The order of the low levels of He₂H³⁺ (equilateral triangle, R = 2.5 bohr)

Two electrons move in the continuum around fixed nuclei: He(1), He(2) and H form an equilateral triangle of side R, where R = 2.5. In atomic units Ĥ = h₁ + h₂ + 1/r₁₂, with h = −∇²/2 − 2/r_He(1) − 2/r_He(2) − 1/r_H. Energies omit the nuclear repulsion, 2·2/2.5 + 4/2.5 = 3.2. The point group is C2v, with He(1) at (0, 1.25, −0.43), He(2) at (0, −1.25, −0.43) and H at (0, 0, 1.73). Levels are numbered 1¹A₁, 2¹A₁, … in each sector. How much of their order can be proved?

Bounds are rounded outwards (lower ones down, upper ones up). Gaps come from the printed numbers.

The states of h below −0.65 are counted by the eigenvalues above 1 of its Birman–Schwinger kernel. Expanding that in 1950 Sturmians, with a bound on the rest, shows that eigenvalue number 28 is at most 0.967, so there are only 27: 11×a₁ + 7×b₂ + 6×b₁ + 3×a₂. Gaussian orbitals |i⟩ approximate those, and 2×b₁ + 3×a₁ + 3×b₂ + a₂ more allow for correlation. Bounds on their residuals prove h ≥ Σ eᵢ|i⟩⟨i| − 0.65(1 − P), where P projects on all 36. These are the main ones used below, with their radius about the centre of charge, their mean inverse distance from each kind of centre (which shows where they sit) and their e:

orbital | √⟨r²⟩ | ⟨1/r_He(1)⟩ | ⟨1/r_H⟩ | e
1a₁ | 1.44 | 1.15 | 0.43 | −3.3193
1b₂ | 1.55 | 1.26 | 0.40 | −3.1119
2a₁ | 1.87 | 0.52 | 1.08 | −2.0729
1b₁ | 2.06 | 0.52 | 0.42 | −1.6781
3a₁ | 2.0 | 0.66 | 0.36 | −1.5856
4a₁ | 2.7 | 0.47 | 0.41 | −1.4138
2b₂ | 2.5 | 0.48 | 0.49 | −1.3695
3b₂ | 3.2 | 0.46 | 0.27 | −1.2035

Without repulsion a configuration has its bare energy, the sum of its e. A state with an electron outside P is only known to lie above −3.3193 − 0.65 = −3.9693, a ceiling on every bound from these orbitals. Bazley's projection restores part of the repulsion: by Cauchy–Schwarz, 1/r₁₂ is at least the operator that is (Q r₁₂ Q)⁻¹ on a set Q of configurations and 0 elsewhere, so that replacement lowers every level. Here Q holds all 1296 products, and the true Ĥ in the same space gives upper bounds (21 s). Each gap is relative to the level's distance below the one-electron ion at −3.317.

level | leading configuration (uncertified) | its bare energy | lower | upper | gap
1¹A₁ | (1a₁)² 75% | −3.3193 − 3.3193 = −6.6386 | −6.073 | −6.060 | 0.47%
1³B₂ | 1a₁ 1b₂ over 99% | −3.3193 − 3.1119 = −6.4312 | −6.015 | −6.007 | 0.30%
1¹B₂ | 1a₁ 1b₂ 91% | −3.3193 − 3.1119 = −6.4312 | −5.415 | −5.329 | 4.3%
2¹A₁ | (1b₂)² 65% | −3.1119 − 3.1119 = −6.2238 | −5.352 | −5.276 | 3.9%
1³A₁ | 1a₁ 2a₁ 98% | −3.3193 − 2.0729 = −5.3922 | −4.961 | −4.948 | 0.80%
3¹A₁ | 1a₁ 2a₁ 86% | −3.3193 − 2.0729 = −5.3922 | −4.897 | −4.862 | 2.3%
2³B₂ | 1b₂ 2a₁ 97% | −3.1119 − 2.0729 = −5.1848 | −4.762 | −4.749 | 0.91%
2¹B₂ | 1b₂ 2a₁ 88% | −3.1119 − 2.0729 = −5.1848 | −4.728 | −4.704 | 1.7%
1³B₁ | 1a₁ 1b₁ 96% | −3.3193 − 1.6781 = −4.9974 | −4.557 | −4.547 | 0.81%
1¹B₁ | 1a₁ 1b₁ 92% | −3.3193 − 1.6781 = −4.9974 | −4.515 | −4.498 | 1.4%
2³A₁ | 1a₁ 3a₁ 93% | −3.3193 − 1.5856 = −4.9049 | −4.425 | −4.409 | 1.5%
1¹A₂ | 1b₂ 1b₁ 77% | −3.1119 − 1.6781 = −4.7900 | −4.370 | −4.360 | 0.96%
1³A₂ | 1b₂ 1b₁ 85% | −3.1119 − 1.6781 = −4.7900 | −4.363 | −4.352 | 1.1%
3³A₁ | 1a₁ 4a₁ 90% | −3.3193 − 1.4138 = −4.7331 | −4.359 | −4.350 | 0.87%
4¹A₁ | 1a₁ 4a₁ 58% | −3.3193 − 1.4138 = −4.7331 | −4.350 | −4.320 | 3.0%
5¹A₁ | 1a₁ 3a₁ 48% | −3.3193 − 1.5856 = −4.9049 | −4.326 | −4.300 | 2.6%
3³B₂ | 1a₁ 2b₂ 78% | −3.3193 − 1.3695 = −4.6888 | −4.318 | −4.306 | 1.2%
3¹B₂ | 1a₁ 2b₂ 68% | −3.3193 − 1.3695 = −4.6888 | −4.292 | −4.268 | 2.5%
4¹B₂ | 1a₁ 3b₂ 46% | −3.3193 − 1.2035 = −4.5228 | −4.229 | −4.219 | 1.1%
4³B₂ | 1a₁ 3b₂ 46% | −3.3193 − 1.2035 = −4.5228 | −4.221 | −4.212 | 1.0%

The same calculation puts every other level at −4.205 or above, so exactly 11·1 + 9·3 = 38 states lie lower, counting each level's spin and spatial degeneracy. The proved order is 1¹A₁ < 1³B₂ < {1¹B₂, 2¹A₁} < 1³A₁ < 3¹A₁ < 2³B₂ < 2¹B₂ < 1³B₁ < 1¹B₁ < 2³A₁ < {1¹A₂, 1³A₂, 3³A₁, 4¹A₁, 5¹A₁, 3³B₂} < 3¹B₂ < {4¹B₂, 4³B₂}, with chains of overlapping enclosures in braces. Within braces, 1¹A₂ lies below 3³A₁ and 4¹A₁; 1³A₂ lies below 4¹A₁ and 5¹A₁; 3³A₁ lies below 5¹A₁ and 3³B₂; 4¹A₁ lies below 3³B₂.

Separate Temple–Lehmann bounds with correlated Gaussians narrow 1¹A₁ to [−6.0618255, −6.0618137], 1³B₂ to [−6.0074466, −6.0074324], 1¹B₂ to [−5.3391587, −5.3391333], 2¹A₁ to [−5.284727, −5.284665] and 3¹A₁ to [−4.86836, −4.86818]. That sharpens the order to 1¹A₁ < 1³B₂ < 1¹B₂ < 2¹A₁ < 1³A₁ < 3¹A₁ < 2³B₂ < 2¹B₂ < 1³B₁ < 1¹B₁ < 2³A₁ < {1¹A₂, 1³A₂, 3³A₁, 4¹A₁, 5¹A₁, 3³B₂} < 3¹B₂ < {4¹B₂, 4³B₂}. Within braces, 1¹A₂ lies below 3³A₁ and 4¹A₁; 1³A₂ lies below 4¹A₁ and 5¹A₁; 3³A₁ lies below 5¹A₁ and 3³B₂; 4¹A₁ lies below 3³B₂.

Where one configuration makes up at least half of both a triplet and a singlet of the same symmetry, the best of these enclosures test Hund's rule. The means are those of the pure configuration in each spin:

configuration | levels | ⟨r₁₂⟩ | ⟨1/r₁₂⟩ | singlet − triplet | lower level
1a₁ 1b₂ | 1³B₂, 1¹B₂ | 2.54, 1.10 | 0.427, 1.24 | [0.6682737, 0.6683133] | triplet
1a₁ 2a₁ | 1³A₁, 3¹A₁ | 2.46, 2.31 | 0.458, 0.549 | [0.07964, 0.09282] | triplet
1b₂ 2a₁ | 2³B₂, 2¹B₂ | 2.50, 2.43 | 0.450, 0.517 | [0.021, 0.058] | triplet
1a₁ 1b₁ | 1³B₁, 1¹B₁ | 2.42, 2.23 | 0.480, 0.567 | [0.032, 0.059] | triplet
1b₂ 1b₁ | 1³A₂, 1¹A₂ | 2.40, 2.38 | 0.486, 0.529 | [−0.018, 0.003] | undecided
1a₁ 4a₁ | 3³A₁, 4¹A₁ | 2.83, 2.75 | 0.420, 0.494 | [0.000, 0.039] | undecided
1a₁ 2b₂ | 3³B₂, 3¹B₂ | 2.81, 2.77 | 0.426, 0.480 | [0.014, 0.050] | triplet